Barta's bound for the XXZ model on a polyhedron of 28 triangles and 2 quadrilaterals

For 18 spins 1/2, H = Σ (−SᵢˣSⱼˣ − SᵢʸSⱼʸ − 0.5 SᵢᶻSⱼᶻ) over 46 bonds: the path 1–2–…–18, 1–3, 1–4, 1–10, 1–11, 2–6, 2–11, 2–12, 3–5, 3–6, 4–9, 4–10, 5–8, 5–9, 6–8, 7–12, 7–13, 7–17, 8–17, 8–18, 9–18, 10–15, 11–14, 11–15, 12–14, 13–16, 13–17, 14–16, 15–18, 16–18. Bound the lowest energy E with total Sᶻ = 0, and the step from E to the lowest energy with Sᶻ = 1.

Bounds are rounded outwards (lower ones down, upper ones up) unless marked “about”, and the stars' minima are rounded down. Errors and the step's range come from the printed bounds.

Every exchange element is −1/2, though the graph has odd loops, so E ≥ min Hψ/ψ for any ψ > 0 on the 48,620 configurations with 9 spins down. If a counts antiparallel bonds, ψ = 1 has Hψ/ψ = −5.75 − 0.25a. As a is at most 32 and averages 46×2×9×9/(18×17) = 414/17, −13.75 ≤ E ≤ −11.838.

Take ψ = tᵃ with t = 1.05. Exchanging an antiparallel bond's spins adds −½t^(the change in a) to the diagonal energy. The worst configuration at 12 of the 22 values of a:
a | configurations | down spins of the worst | Hψ/ψ
32 | 32 | {1,3,6,8,9,12,13,15,16} | 2.25 − ½(3 + 4t⁻¹ + 14t⁻² + 3t⁻³ + 8t⁻⁴) ≥ −12.091
30 | 804 | {2,3,7,8,9,10,13,14,15} | 1.75 − ½(11 + 6t⁻¹ + 8t⁻² + 2t⁻³ + 3t⁻⁴) ≥ −12.334
28 | 3976 | {1,2,6,8,9,10,13,14,16} | 1.25 − ½(20 + 8t⁻¹) ≥ −12.560
27 | 5344 | {2,3,6,7,9,10,13,15,16} | 1 − ½(t³ + t² + 4t + 17 + t⁻¹ + 3t⁻²) ≥ −12.567
26 | 6420 | {1,3,6,7,8,10,13,14,15} | 0.75 − ½(6t² + 2t + 12 + 6t⁻¹) ≥ −12.465
24 | 5924 | {4…8,10,12,14,15} | 0.25 − ½(2t⁴ + 2t³ + 9t² + 4 + 5t⁻¹ + 2t⁻²) ≥ −12.373
22 | 4408 | {1,3,4,5,8,13,14,16,17} | −0.25 − ½(4t⁴ + 2t³ + 12t² + 4t⁻¹) ≥ −12.359
20 | 2524 | {4,5,7,8,9,10,12,13,14} | −0.75 − ½(2t⁶ + 4t⁴ + 2t³ + 8t² + 4t) ≥ −12.189
18 | 1040 | {4…9,12,13,14} | −1.25 − ½(2t⁵ + 9t⁴ + 2t³ + 4t² + 1) ≥ −11.859
16 | 468 | {1,2,4,9…14} | −1.75 − ½(2t⁶ + 2t⁵ + 6t⁴ + 6t²) ≥ −11.321
14 | 120 | {1,2,3,6,7,11,12,13,14} | −2.25 − ½(4t⁵ + 10t⁴) ≥ −10.881
12 | 20 | {1,2,3,4,10,11,12,14,15} | −2.75 − ½(4t⁶ + 8t⁴) ≥ −10.293
The other values of a give at least −12.475, so E ≥ −12.567. Raising t worsens the row a = 27, and lowering it a = 28. Numerically, those values of a hold 15% and 13% of the true state's weight.

For comparison, a star of d bonds with Sᶻ = m has its lowest level at −Δ/4 − ½√((d+1)²/4 + (Δ² − 1)m²) if |m| ≤ (d − 1)/2, where Δ = −0.5 is the zz coupling. Its polarized states, at Δd/4, lie higher. H is half the sum of the stars of 5 and 6 bonds around every site, with the minima 0.125 − 6/4 and 0.125 − ½√(3.5² − 0.75×0.5²), so E ≥ ½(−16×1.375 − 2×1.612) = −12.612.

The eigenvector certifies −12.00940 ≤ E ≤ −12.00939. Barta's and Rayleigh's bounds, each optimized, with parameters counted after symmetry and errors relative to that upper end:
  tᵃ (1 parameter, 0.1 s): −12.565 (4.6%) and −11.985 (0.20%)
  a factor per bond (8 parameters, 0.2 s): −12.497 (4.1%) and −11.987 (0.19%)
  + pairs at distance 2 (19 parameters, 0.5 s): −12.183 (1.4%) and −12.0079 (0.012%)
  + all pairs (25 parameters, 0.8 s): −12.055 (0.38%) and −12.00932 (<0.001%)
Rayleigh's best t is about 1.069, and at its unrounded value Barta's bound is about −13.0.

With 8 spins down, such functions give [−11.978, −11.93008]. So by them alone the step lies between −11.978 + 12.00932 = 0.03132 and −11.93008 + 12.055 = 0.12492. That sector's eigenvector certifies [−11.93016, −11.93015], and the two eigenvectors narrow the difference to [0.07923, 0.07925].